Ising model on the ABC-stacked kagome lattice, with J₁, J₂, J₃′, J₄ and J₅

The infinite ABC-stacked kagome lattice has sites (3,0,0), (1,1,0), (0,1,1), repeated with periods (2,0,1), (0,2,−1) and (−2,2,1), with metric R² = x² + xy + y² + 4z². Each site has a spin σ = ±1, and H = Σ J σᵢσⱼ, counting each pair once, with couplings labelled by symmetry class.

class | R² | example | pairs per site
1 | 3 | (3,0,0) to (1,1,0) | 2
2 | 5 | (1,1,0) to (0,1,1) | 2
3′ | 8 | (0,3,0) to (0,1,1) | 1
4 | 9 | (3,0,0) to (0,3,0) | 2
5 | 11 | (3,0,0) to (0,1,1) | 4

Bound the ground-state energy per site, E₀, for (J₁, J₂, J₃′, J₄, J₅) = (4, −2, 3, −1, 2), (5, −3, 1, 1, 1), (4, 2, 1, 1, −1) and (−5, −4, 2, 4, 5).

With spatial averages C = ⟨σᵢσⱼ⟩, the energy per site is E = 2J₁C₁ + 2J₂C₂ + J₃′C₃′ + 2J₄C₄ + 4J₅C₅. An inequality that holds in every state of a small cluster can be averaged over all the cluster's symmetry images. That makes it a linear constraint on these moments in any configuration, periodic or not. Below, a, b, c, … are the values on a cluster's sites, in order, and brackets give the classes of their pairs. Each step adds a constraint that the last optimum violates, and minimizes E again. The steps were picked from a wider search, with the final certificate known.

For (4, −2, 3, −1, 2), E = 8C₁ − 4C₂ + 3C₃′ − 2C₄ + 8C₅. Term by term, E ≥ −25 at the moments (C₁, C₂, C₃′, C₄, C₅) = (−1, 1, −1, 1, −1).
On the triangle a (3,0,0), b (1,−1,1), c (0,1,1) [bc in class 1; ab, ac in 5], ⟨(a+b+c)²⟩ = 3 + 2C₁ + 4C₅ ≥ 1, as the sum is odd, so L₁ = 1 + C₁ + 2C₅ ≥ 0. It was −2 at the last optimum; now linear programming gives E ≥ −17 at (−1, 1, −1, 1, 0).
On the triangle a (1,1,0), b (0,1,1), c (1,2,1) [bc in 1; ab, ac in 2], (b+c−a)² ≥ 1 gives L₂ = 1 + C₁ − 2C₂ ≥ 0. It was −2; now E ≥ −13 at (−1, 0, −1, 1, 0).
On (3,0,0), (0,3,0), (0,1,1) [bc in 3′; ab in 4; ac in 5], (b+c−a)² ≥ 1 gives L₃ = 1 + C₃′ − C₄ − C₅ ≥ 0. It was −1; now E ≥ −11 at (−1, 0, −1, 0, 0).
On (1,1,0), (0,3,0), (0,1,1) [ab in 1; ac in 2; bc in 3′], (a+b+c)² ≥ 1 gives L₄ = 1 + C₁ + C₂ + C₃′ ≥ 0. It was −1; now E ≥ −31/3 at (−1/3, 1/3, −1, 1/3, −1/3).
The certificate is E + 31/3 = 5L₁ + (7/3)L₂ + 2L₃ + (2/3)L₄ + (1/3)(1 + C₃′), in which no term is negative. From above, a search of periodic cells suggests σ = −1 only at (3,0,0), (1,1,0), (0,1,1), (3,1,1), (1,2,1), (2,1,2), with periods (4,0,−1), (4,−4,1), (0,4,1) (12-site cell). Per cell 16 of 24, 8 of 24, 12 of 12, 8 of 24 and 32 of 48 pairs are antiparallel, which matches the optimum, so E₀ = −31/3.
Relative to the ordering energy (a uniformly random configuration’s energy minus this one’s), 31/3, the gap went 142%, 65%, 26%, 6.5%, 0, and dropping one constraint reopens it to 74% (L₁), 45% (L₂), 13% (L₃) or 6.5% (L₄). For general couplings the multipliers are 2J₅ − J₄ on L₁, (2J₁ − 2J₂ + J₄ − 2J₅)/3 on L₂, −2J₄ on L₃, (4J₁ + 2J₂ + 2J₄ − 4J₅)/3 on L₄ and (3J₃′ + 4J₄ + 4J₅ − 4J₁ − 2J₂)/3 on (1 + C₃′). Varying J₅ alone, the proof holds for 7/4 ≤ J₅ ≤ 5/2.

For (5, −3, 1, 1, 1), E = 10C₁ − 6C₂ + C₃′ + 2C₄ + 4C₅. With L₁ to L₄, E ≥ −12 at (−1, 0, 0, −1, 0).
On (2,−1,0), (3,0,0), (1,1,0) [all pairs in class 1], (a+b+c)² ≥ 1 gives L₅ = 1 + 3C₁ ≥ 0. It was −2; now E ≥ −29/3 at (−1/3, 1/3, −1, −1, −1/3).
On (1,−2,0), (−2,1,0), (1,1,0) [all pairs in class 4], (a+b+c)² ≥ 1 gives L₆ = 1 + 3C₄ ≥ 0. It was −2; now E ≥ −25/3 at (−1/3, 1/3, −1, −1/3, −1/3).
On the sites of L₃, (a+b+c)² ≥ 1 gives L₇ = 1 + C₃′ + C₄ + C₅ ≥ 0. It was −2/3; now E ≥ −23/3 at (−1/3, 1/3, −1/3, −1/3, −1/3).
The certificate is E + 23/3 = (3/2)L₁ + 3L₂ + (11/6)L₅ + (1/3)L₆ + L₇. Take σ = −1 only at (1,1,0), (1,4,0), (0,1,1), (1,2,1), (1,0,2), (1,3,2), with periods (2,2,0), (4,−4,1), (−4,4,2) (12-site cell). Per cell 16 of 24, 8 of 24, 8 of 12, 16 of 24 and 32 of 48 pairs are antiparallel, which matches the optimum, so E₀ = −23/3.
Relative to the ordering energy, 23/3, the gap went 57%, 26%, 8.7%, 0, and dropping one constraint reopens it to 26% (L₁), 52% (L₂), 39% (L₅), 8.7% (L₆) or 8.7% (L₇). As C₂ = 1/3 − (1/2)L₂ + (1/6)L₅, any configuration within ε of E₀ has 1/3 − (1/6)ε ≤ C₂ ≤ 1/3 + (1/11)ε.

For (4, 2, 1, 1, −1), E = 8C₁ + 4C₂ + C₃′ + 2C₄ − 4C₅. With L₁ to L₇, E ≥ −11 at (−1/3, −1, 1/3, −1/3, 1).
On the sites of L₁, (b+c−a)² ≥ 1 gives L₈ = 1 + C₁ − 2C₅ ≥ 0. It was −4/3; now E ≥ −25/3 at (−1/3, −1, 1/3, −1/3, 1/3).
On the sites of L₂, (a+b+c)² ≥ 1 gives L₉ = 1 + C₁ + 2C₂ ≥ 0. It was −4/3; now E ≥ −19/3 at (−1/3, −1/3, −1/3, −1/3, 1/3).
On a (1,1,0), b (−1,2,0), c (0,3,0), d (0,1,1), e (1,2,1) [ab, ac, bc, de in 1; ad, ae, bd, ce in 2; be, cd in 3′], ⟨(a+b+c+d+e)²⟩ = 5 + 8C₁ + 8C₂ + 4C₃′ ≥ 1, so L₁₀ = 1 + 2C₁ + 2C₂ + C₃′ ≥ 0. It was −2/3; now E ≥ −17/3 at (−1/3, −1/3, 1/3, −1/3, 1/3).
The certificate is E + 17/3 = L₅ + (2/3)L₆ + 2L₈ + L₉ + L₁₀. Take σ = −1 only where 2x − 3y + 4z ≡ 0, 1, 3, 6, 8, 11, 13, 14 mod 16 (24-site cell). Per cell 32 of 48, 32 of 48, 8 of 24, 32 of 48 and 32 of 96 pairs are antiparallel, which matches the optimum, so E₀ = −17/3.
Relative to the ordering energy, 17/3, the gap went 94%, 47%, 12%, 0, and dropping one constraint reopens it to 35% (L₅), 24% (L₆), 47% (L₈), 12% (L₉) or 12% (L₁₀). For general couplings the multipliers are (2J₁ − J₂ − J₃′ + 2J₅)/3 on L₅, 2J₄/3 on L₆, −2J₅ on L₈, J₂ − J₃′ on L₉ and J₃′ on L₁₀. Varying J₄ alone, the proof holds for J₄ ≥ 0. Below 0 the structure is beaten by σ = −1 only where x + 2z ≡ 0, 3 mod 4 (6-site cell), with moments (−1/3, −1/3, 1/3, 1/3, 1/3).

For (−5, −4, 2, 4, 5), E = −10C₁ − 8C₂ + 2C₃′ + 8C₄ + 20C₅. With L₁ to L₁₀, E ≥ −40 at (1, 1, 1/3, −1/3, −1).
On (3,0,0), (1,1,0), (0,1,1) [ab in 1; bc in 2; ac in 5], (a−b+c)² ≥ 1 gives L₁₁ = 1 − C₁ − C₂ + C₅ ≥ 0. It was −2; now E ≥ −24 at (1, −1, 1/3, −1/3, −1).
On (3,0,0), (1,1,0), (0,3,0) [ab, bc in 1; ac in 4], (a−b+c)² ≥ 1 gives L₁₂ = 1 − 2C₁ + C₄ ≥ 0. It was −4/3; now E ≥ −58/3 at (1/3, 0, 0, −1/3, −2/3).
On a (3,0,0), b (1,1,0), c (0,3,0), d (0,1,1), e (3,1,1), f (2,3,1), add these lines, whose means follow the arrows:
  −(ab + bc) → −2C₁
  ae − bd → 0, in class 2
  cd → C₃′
  2ac + de → 3C₄
  ad + af + ce → 3C₅
  cf − be → 0, in a further class 3, with R² = 8
Over 2⁶ states the least sum is −3, so L₁₃ = 3 − 2C₁ + C₃′ + 3C₄ + 3C₅ ≥ 0. It was −2/3; now E ≥ −18 at (1/3, 0, 2/3, −1/3, −2/3).
On the tetrahedron a (1,0,−1), b (3,0,0), c (0,1,1), d (−1,−1,0) [ab in 3′; bc, cd, da in 5], one of a = b, b ≠ c, c ≠ d, d ≠ a must fail. Their failure rates obey (1 − C₃′)/2 + 3(1 + C₅)/2 ≥ 1, or L₁₄ = 2 − C₃′ + 3C₅ ≥ 0. It was −2/3; now E ≥ −268/15 at (1/5, 1/5, 1/5, −1/3, −3/5).
On (1,−2,0), (3,0,0), (0,1,1) [ac, bc in 5; ab in a further class 6, with R² = 12], (a+b+c)² ≥ 1 gives 1 + 2C₅ + C₆ ≥ 0. On (1,0,−1), (3,0,0), (0,1,1) [ab in 3′; bc in 5; ac in a further class 7′, with R² = 17], (b+c−a)² ≥ 1 gives 1 − C₃′ + C₅ − C₇′ ≥ 0. On a (2,−1,0), b (3,0,0), c (0,3,0), d (0,1,1), e (1,2,1) [ab, de in 1; ce in 2; ad, be in 3; cd in 3′; bc in 4; ae, bd in 5; ac in 6], ⟨(b+c+d−a−e)²⟩ = 5 − 4C₁ − 2C₂ + 2C₃′ + 2C₄ + 4C₅ − 4C₃ − 2C₆ ≥ 1, so 2 − 2C₁ − C₂ + C₃′ + C₄ + 2C₅ − 2C₃ − C₆ ≥ 0. On a (1,0,−1), b (1,−2,0), c (−1,−1,0), d (−2,1,0), e (0,1,1) [bc, cd in 1; ab, de in 3; bd in 4; ac, ad, be, ce in 5; ae in 7′], ⟨(a+b+c+d+e)²⟩ = 5 + 4C₁ + 2C₄ + 8C₅ + 4C₃ + 2C₇′ ≥ 1, so 2 + 2C₁ + C₄ + 4C₅ + 2C₃ + C₇′ ≥ 0. Adding these four cancels C₃, C₆ and C₇′ and leaves L₁₅ = 6 − C₂ + 2C₄ + 9C₅ ≥ 0. It was −4/15; now E ≥ −160/9 at (1/9, 1/3, −1/9, −1/3, −5/9).
The certificate is E + 160/9 = (5/3)L₁ + (4/9)L₆ + (23/3)L₁₁ + 2L₁₃ + (1/3)L₁₅. Take σ = −1 only where 2x + 4y − z ≡ 0, 3, 6 mod 18 (18-site cell). Per cell 16 of 36, 12 of 36, 10 of 18, 24 of 36 and 56 of 72 pairs are antiparallel, which matches the optimum, so E₀ = −160/9.
Relative to the ordering energy, 160/9, the gap went 125%, 35%, 8.8%, 1.3%, 0.50%, 0, and dropping one constraint reopens it to 1.7% (L₆), 53% (L₁₁), 4.1% (L₁₃) or 0.50% (L₁₅). Dropping just L₁ costs nothing. The simpler choice of σ = −1 only where z ≡ 0 mod 2 (6-site cell) has moments (1, −1, −1, 1, −1), so the certificate's nonzero term is L₆ = 4, and it lies (4/9)·4 = 16/9 above the lower bound.

The searches whose results were kept took 0.9 s.